Three lower bounds compared for a sextic potential on the half-line

(a) A particle on the half-line x > 0, with ψ(0) = 0, has H = −d²/dx² + V with V = x⁶/2 + x⁴/2 − x²/4 (ħ²/2m = 1). E₀ is its lowest energy. Bound E₀ by a solvable potential, by a factorization and by Temple's inequality.
(b) As in (a), with V = x⁶/2 + x⁴/2 − x²/2.

Bounds are rounded outwards (lower ones down, upper ones up), and energy variances are rounded up. Gaps, percentages and ratios of misses come from the rounded numbers as printed.

(a) Writing ψ = xf(x) makes f a radial function in 3 dimensions, with ∇²f = f″ + 2f′/x and weight x².

The harmonic potential V₀ = 9x²/4 has levels eₙ = (3/2)(4n + 3). Since
  V − V₀ + 3/2 = x⁶/2 + x⁴/2 − 5x²/2 + 3/2 = (x² − 1)²(x²/2 + 3/2) ≥ 0
min–max gives E₀ ≥ 9/2 − 3/2 = 3.

For real W(x), integrating ‖f′ + Wf‖² by parts gives H = A†A + U, with A = d/dx + W and U = V + div W − W², where div W = W′ + 2W/x (it is enough to treat f that vanish near x = 0). As A†A ≥ 0, E₀ ≥ inf U, and a number lies under U if the difference can be written with no negative term. With W = bx³ + ax, U = (1/2 − b²)x⁶ + (1/2 − 2ab)x⁴ + (−a² + 5b − 1/4)x² + 3a, and inf U is largest near a = 1.29 and b = 0.475. For W = x³/2 + 32x/25,
  div W = 5x²/2 + 96/25 and W² = x⁶/4 + 32x⁴/25 + 1024x²/625
  U = x⁶/4 − 39x⁴/50 + 1529x²/2500 + 96/25
  U − 96/25 = x⁶/4 − 39x⁴/50 + 1529x²/2500 = (1/4)x²(x² − 39/25)² + 2x²/625 ≥ 0
so E₀ ≥ 96/25 = 3.84.

Let E₁ be the next level. The harmonic potential V₀ = 4x² has levels eₙ = 2(4n + 3). Since
  V − V₀ + 29/8 = x⁶/2 + x⁴/2 − 17x²/4 + 29/8 = (1/2)x²(x² − 3/2)² + 2(x² − 43/32)² + 7/512 ≥ 0
min–max gives E₁ ≥ 14 − 29/8 = 83/8. If E₁ ≥ ρ, then (H − E₀)(H − ρ) ≥ 0, so a state of mean energy η < ρ and variance σ² gives Temple's bounds η − σ²/(ρ − η) ≤ E₀ ≤ η.

For f = φ = e^(−5x²/4), (H − 15/2)f = (x⁶/2 + x⁴/2 − 13x²/2)φ. Averaging over the normalized φ², ⟨xⁿ⁺²⟩/⟨xⁿ⟩ = (n + 3)/5, so ⟨x²⟩ = 3/5, ⟨x⁴⟩ = 3/5, ⟨x⁶⟩ = 21/25, ⟨x⁸⟩ = 189/125, ⟨x¹⁰⟩ = 2079/625 and ⟨x¹²⟩ = 27027/3125. Then
  (f, (H − 15/2)f) = ⟨x⁶/2 + x⁴/2 − 13x²/2⟩ = 21/50 + 3/10 − 39/10 = −159/50
  ‖(H − 15/2)f‖² = ⟨x¹²/4 + x¹⁰/2 − 25x⁸/4 − 13x⁶/2 + 169x⁴/4⟩ = 27027/12500 + 2079/1250 − 189/20 − 273/50 + 507/20 = 178317/12500
so η = 15/2 − 159/50 = 108/25 and σ² = 178317/12500 − (159/50)² < 4.16. Thus E₀ ≥ 108/25 − 4.16/(83/8 − 108/25) > 3.63.

So 3.84 ≤ E₀ ≤ 4.32, a gap of 12% of the zero-point energy (3.98). Numerically (uncertified) E₀ ≈ 3.952. On the same scale the lower bounds 3.00, 3.84 and 3.63 miss it by 24%, 2.8% and 8.1%, and the upper by 9.2%. Here the factorization comes 0.322/0.112 ≈ 2.9 times closer than Temple's inequality.

(b) The harmonic potential V₀ = 9x²/4 has levels eₙ = (3/2)(4n + 3). Since
  V − V₀ + 9/5 = x⁶/2 + x⁴/2 − 11x²/4 + 9/5 = (x² − 1)²(x²/2 + 19/16) + (5/16)(x² − 7/5)² ≥ 0
min–max gives E₀ ≥ 9/2 − 9/5 = 27/10.

With W = bx³ + ax, U = (1/2 − b²)x⁶ + (1/2 − 2ab)x⁴ + (−a² + 5b − 1/2)x² + 3a, and inf U is largest near a = 1.22 and b = 0.490. For W = 19x³/40 + 49x/40,
  div W = 19x²/8 + 147/40 and W² = 361x⁶/1600 + 931x⁴/800 + 2401x²/1600
  U = 439x⁶/1600 − 531x⁴/800 + 599x²/1600 + 147/40
  U − 109/30 = (x² − 5/4)²(439x²/1600 + 71/3200) + 29x²/25600 + 43/6144 ≥ 0
so E₀ ≥ 109/30 > 3.63.

The harmonic potential V₀ = 4x² has levels eₙ = 2(4n + 3). Since
  V − V₀ + 4 = x⁶/2 + x⁴/2 − 9x²/2 + 4 = (1/2)x²(x² − 3/2)² + 2(x² − 45/32)² + 23/512 ≥ 0
min–max gives E₁ ≥ 14 − 4 = 10.

For f = φ = e^(−5x²/4), (H − 15/2)f = (x⁶/2 + x⁴/2 − 27x²/4)φ. Averaging over the normalized φ², ⟨xⁿ⁺²⟩/⟨xⁿ⟩ = (n + 3)/5, so ⟨x²⟩ = 3/5, ⟨x⁴⟩ = 3/5, ⟨x⁶⟩ = 21/25, ⟨x⁸⟩ = 189/125, ⟨x¹⁰⟩ = 2079/625 and ⟨x¹²⟩ = 27027/3125. Then
  (f, (H − 15/2)f) = ⟨x⁶/2 + x⁴/2 − 27x²/4⟩ = 21/50 + 3/10 − 81/20 = −333/100
  ‖(H − 15/2)f‖² = ⟨x¹²/4 + x¹⁰/2 − 13x⁸/2 − 27x⁶/4 + 729x⁴/16⟩ = 27027/12500 + 2079/1250 − 2457/250 − 567/100 + 2187/80 = 783243/50000
so η = 15/2 − 333/100 = 417/100 and σ² = 783243/50000 − (333/100)² < 4.58. Thus E₀ ≥ 417/100 − 4.58/(10 − 417/100) > 3.38.

So 3.63 ≤ E₀ ≤ 4.17, a gap of 14% of the zero-point energy (3.85). Numerically (uncertified) E₀ ≈ 3.753. On the same scale the lower bounds 2.70, 3.63 and 3.38 miss it by 27%, 3.2% and 9.7%, and the upper by 11%. Here the factorization comes 0.373/0.123 ≈ 3.0 times closer than Temple's inequality.